Bounds from concavity in the ionic Hubbard model on the chain of edge-sharing hexagons at n = 1/2

Spin-½ electrons move on an infinite one-dimensional lattice with sites A, B, C and D in each cell. Each cell's bonds, with the far end's cell offset in brackets, are of three types:
  α (legs): A–B, B–A(1), with t = 1
  β (legs): C–D, D–C(1), with t = 1
  γ (rungs): A–C, with t = 0.5
Coordination numbers are 3 for A and C, and 2 for B and D.

  H = −Σ_bonds t T_ij + Σ_sites [U d_i + ε n_i],

with T_ij = Σ_σ (c†_iσ c_jσ + h.c.), n_i = n_i↑ + n_i↓ and d_i = n_i↑ n_i↓. Here U = 6; ε = 0.5 on A and D; ε = −0.5 on B and C. There are n = 1/2 electrons per site, or 2 per cell, and e is the ground-state energy per site. Let x = 0.5 be the hopping on the γ bonds. What do energy bounds at other values of x prove about w = ⟨∂H/∂x⟩ per site, in any ground state at x = 0.5?

Bounds on e and w are rounded outwards (lower ones down, upper ones up). Gaps come from the printed numbers.

Here w = −0.25⟨T_ij on γ bonds⟩, averaged over equivalent terms. The ground state at x = 0.5 is a trial state at any other x, so e(x) ≤ e(0.5) + (x − 0.5)w. A lower bound at a larger x therefore limits w from below, and one at a smaller x from above.

Lower bounds come from Anderson's argument. In a symmetry-averaged state equivalent terms have equal means, so one cell of H − μ Σ n_i has the same mean as any cluster operator h with the same total coefficient for each type of term. That mean is at least the lowest level of h over all particle numbers. The coefficients are optimized on the sites A0 B0 C0 D0, and then on A0 B0 C0 D0 A1 B1 C1, there with T_ij and S_i·S_j allowed on further pairs (S_i the spin at i), in 2 s a point. Sites are named by position, so B1 is site B of cell 1. Upper bounds are from matrix-product states of bond dimension up to 56. The gap between the two is given relative to the energy that the upper bound gains over uncorrelated sites, filled at random so as to minimize just the on-site terms.

At x = 0.5, with sites numbered from 1 as listed, the coefficients on four sites, at μ = −0.13, round to
  h = −2 T_12 − 2 T_34 − 0.5 T_13 + 6 d_1 + 6 d_2 + 6 d_3 + 6 d_4 + 0.63 n_1 − 0.37 n_2 − 0.37 n_3 + 0.63 n_4.
With 0, 1, 2, … electrons the lowest levels are about 0.00, −2.19, −3.979, −3.975, −3.57, 2.29, 8.54, 16.59, 25.04. The proved minimum gives e ≥ [−3.9793 − 0.13 × 2]/4 ≥ −1.060.

At x = 1, the coefficients on four sites, at μ = −0.194, round to
  h = −2 T_12 − 2 T_34 − T_13 + 6 d_1 + 6 d_2 + 6 d_3 + 6 d_4 + 0.694 n_1 − 0.306 n_2 − 0.306 n_3 + 0.694 n_4.
The levels are about 0.00, −2.42, −4.159, −4.158, −3.43, 2.23, 8.62, 16.75, 25.55. The proved minimum gives e ≥ [−4.1591 − 0.194 × 2]/4 ≥ −1.137.

The table's other lower bounds, including all those on 7 sites, come from separate certificates that are not shown. Unless stated otherwise, what follows uses the better lower bound in each row.
x | lower bound, 4 sites | lower bound, 7 sites | upper bound | uncorrelated sites | gap
0 | −1.031 | −0.857 | – | – | –
0.125 | −1.033 | −0.858 | – | – | –
0.25 | −1.039 | −0.862 | −0.772 | −0.250 | 17%
0.375 | −1.048 | −0.868 | – | – | –
0.5 | −1.060 | −0.875 | −0.783 | −0.250 | 17%
0.75 | −1.094 | −0.892 | – | – | –
1 | −1.137 | −0.917 | −0.833 | −0.250 | 14%
1.5 | −1.245 | −0.995 | – | – | –
2 | −1.374 | −1.114 | – | – | –

The chords from x = 0.5 are:
  to 0: w ≤ (−0.783 + 0.857)/0.5 ≤ 0.148
  to 0.125: w ≤ (−0.783 + 0.858)/0.375 ≤ 0.200
  to 0.25: w ≤ (−0.783 + 0.862)/0.25 ≤ 0.316
  to 0.375: w ≤ (−0.783 + 0.868)/0.125 ≤ 0.680
  to 0.75: w ≥ (−0.892 + 0.783)/0.25 ≥ −0.436
  to 1: w ≥ (−0.917 + 0.783)/0.5 ≥ −0.268
  to 1.5: w ≥ (−0.995 + 0.783) ≥ −0.212
  to 2: w ≥ (−1.114 + 0.783)/1.5 ≥ −0.221
So −0.212 ≤ w ≤ 0.148, from x = 1.5 and 0. The trial state has −0.061 (uncertified). With four sites the range is −0.394 to 0.496. The short chord to 0.75 is not the best, and over so small a step the gap 0.092 amounts to 0.37 in w.

At x = 0.25 the best chords go to 1.5 and 0: w ≥ (−0.995 + 0.772)/1.25 ≥ −0.179 and w ≤ (−0.772 + 0.857)/0.25 ≤ 0.340, against −0.030 in the trial state.
At x = 1 the best chords go to 2 and 0: w ≥ (−1.114 + 0.833) ≥ −0.281 and w ≤ (−0.833 + 0.857) ≤ 0.024, against −0.145 in the trial state.
These two ranges overlap, so they do not prove that w changes at all. Concavity also fills in the table: e(0.625) is at least the average of −0.875 and −0.892, so at least −0.884, and at most −0.783 + 0.125 × (0.148) ≤ −0.764.